Heat-bath dynamics of sequences of 5 letters with forbidden neighbours

Each site of an infinite chain holds one of a, b, c, d, e. There may be no string be, cd, dc, dd, de, eb, ed or ee. All allowed configurations have equal weight. At rate 1 each site is redrawn given all the others. Bound the generator's gap Δ in equilibrium.

All bounds are rounded outwards (lower ones down, upper ones up). The percentage width comes from the printed bounds, as does the percentage after “at least”, which is rounded down.

Minus the generator is H = Σhᵢ, with projectors hᵢ = 1 − (conditional average over site i). In each context, with a dot for that site, the odds of a:b:c:d:e are
1:1:1:1:1 in a·a
1:1:1:1:0 in a·b b·a b·b
1:1:1:0:1 in a·c c·a c·c
1:1:0:0:0 in a·d b·d c·d d·a d·b d·c d·d
1:0:1:0:0 in a·e b·e c·e e·a e·b e·c e·e
1:1:1:0:0 in b·c c·b
Elsewhere its value is forced.
The moves connect all fillings of 2 or more sites, so only constants are invariant.

Path coupling gives Δ ≥ κ if a one-site difference between two copies always heals faster, by κ, than it spreads. The same update rule extends to forbidden configurations, so the copies may pass through those. The difference heals at rate 1, and spreads at the total variation by which it shifts a neighbour's law. When the site beyond is a, b, c, d, e, that is:
difference | either side | worst total
a/b | 1/5, 0, 1/4, 0, 0 | 1/2
a/c | 1/5, 1/4, 0, 0, 0 | 1/2
a/d | 3/5, 1/2, 1/2, 0, 1/2 | 6/5
a/e | 3/5, 1/2, 1/2, 1/2, 0 | 6/5
b/c | 1/4, 1/4, 1/4, 0, 0 | 1/2
b/d | 1/2, 1/2, 1/3, 0, 1/2 | 1
b/e | 1/2, 1/2, 1/3, 1/2, 0 | 1
c/d | 1/2, 1/3, 1/2, 0, 1/2 | 1
c/e | 1/2, 1/3, 1/2, 1/2, 0 | 1
d/e | 1/2, 1/2, 1/2, 1/2, 1/2 | 1
So κ = 1 − 6/5 = −1/5, which fails.

H² is H plus anticommutators, and only nearby ones can be negative. They obey {hᵢ,hⱼ} ≥ −c(hᵢ + hⱼ), with c the largest canonical correlation below 1 between the two sites, given the rest. The leading cases, one for each nonzero value:
context | joint weights | c²
a··a | [[1,1,1,1,1], [1,1,1,1,0], [1,1,1,0,1], [1,1,0,0,0], [1,0,1,0,0]] | (8x − 1)²(1600x² − 224x + 1) = 0, x = (14 + 3√19)/200
a··b | [[1,1,1,1,0], [1,1,1,1,0], [1,1,1,0,0], [1,1,0,0,0], [1,0,1,0,0]] | (8x − 1)(480x² − 76x + 1) = 0, x = (19 + √241)/240
a··d | [[1,1,0,0,0], [1,1,0,0,0], [1,1,0,0,0], [1,1,0,0,0], [1,0,0,0,0]] | 1/10
b··b | [[1,1,1,1,0], [1,1,1,1,0], [1,1,1,0,0], [1,1,0,0,0], [0,0,0,0,0]] | 144x² − 28x + 1 = 0, x = (7 + √13)/72
b··e | [[1,0,1,0,0], [1,0,1,0,0], [1,0,1,0,0], [1,0,0,0,0], [0,0,0,0,0]] | 1/8
So c ≤ 0.384: H² ≥ (1 − 2c)H gives Δ ≥ 0.232.

The transfer matrix on a, b, c, d, e is [[1,1,1,1,1], [1,1,1,1,0], [1,1,1,0,1], [1,1,0,0,0], [1,0,1,0,0]]. From (x + 1)²(x − 1)(x² − 4x + 1) = 0 its top eigenvalue is 2 + √3, with eigenvector (1, 0.8660, 0.8660, 0.5000, 0.5000). Unrounded, these give P(a) = 0.333, P(b) = 0.250, P(c) = 0.250, P(d) = 0.0833, P(e) = 0.0833, which add up to 1 before rounding.

Upper bounds. A test function Σₓe^(ikx)uₓ gives Δ ≤ f/S, its Dirichlet form over its variance, per site. Below, [w] is 1 where the string w occurs and 0 elsewhere. For u = [d] at k = π, f sums probability × rate × |change|² over one direction of each move that contributes: a(d→a)a 0.02393 × 1/5 × 1; a(d→a)b 0.02073 × 1/4 × 1; a(d→b)a 0.02393 × 1/5 × 1; a(d→b)b 0.02073 × 1/4 × 1; a(d→c)a 0.02393 × 1/5 × 1; a(d→c)b 0.02073 × 1/4 × 1; a(e→d)a 0.02393 × 1/5 × 1; b(d→a) 0.03868 × 1/4 × 1; b(d→b) 0.03868 × 1/4 × 1; b(d→c) 0.03868 × 1/4 × 1. S is the Fourier sum of the covariances at all distances, and both come from unrounded values. The best few distinct bounds from each length of string, with k the best multiple of π/2 or π/3 for each u:
u | mean | covariance at distance 0, 1, … | k | S | f | Δ ≤
[a] | 0.333 | 0.222, −0.0218, 0.00855 | π | 0.289 | 0.204 | 0.706
[d] | 0.0833 | 0.0764, −0.00694, 0.00502 | π | 0.1022 | 0.06370 | 0.624
[a] − [d] | 0.250 | 0.354, −0.0625, 0.0213 | π | 0.5353 | 0.3065 | 0.573
[b] − [d] | 0.167 | 0.306, −0.0381, 0.0145 | π | 0.4201 | 0.2708 | 0.645
[ad] | 0.0447 | 0.0427, −0.00199, 0.00121 | π | 0.0498 | 0.0540 | 1.09
[bd] | 0.0387 | 0.0372, −0.00150, 0.00128 | π | 0.0430 | 0.0483 | 1.13
Optimizing u on 2, 3, 4 sites (12, 48, 176 parameters, 0.2 s) gives Δ ≤ 0.480, 0.467, 0.466 at k = π.

Lower bounds. Let εₘ be the least nonzero level of m consecutive terms with the worst fixed boundary. Terms more than 1 apart commute, so their products are ≥ 0, and ‖h‖ ≤ 1. Squaring the block and adding its translates, as Knabe did, then gives Δ ≥ (mεₘ − 1)/(m − 1). Gosset and Mozgunov's weights j(m + 1 − j) on the terms give (25/21)(ε₄ − 1/5) at m = 4. A semidefinite program also finds a γ for which H² − γH splits into positive m-term pieces and positive distant products, so Δ ≥ γ.
m | largest matrix | εₘ ≥ | that boundary | Knabe | Gosset–Mozgunov | unknowns in the program | γ | seconds
2 | 17 | 0.6162 | b…b | 0.2324 | 0.2324 | 66 | 0.252 | 0.1
3 | 65 | 0.5316 | b…b | 0.2974 | 0.321 | 1232 | 0.448 | 2
4 | 241 | 0.5179 | b…b | 0.3572 | 0.378 | – | not run | 0.3

So 0.448 ≤ Δ ≤ 0.466, a width of 3.9% of the upper bound. The level ε₄ exceeds Δ by at least 11%.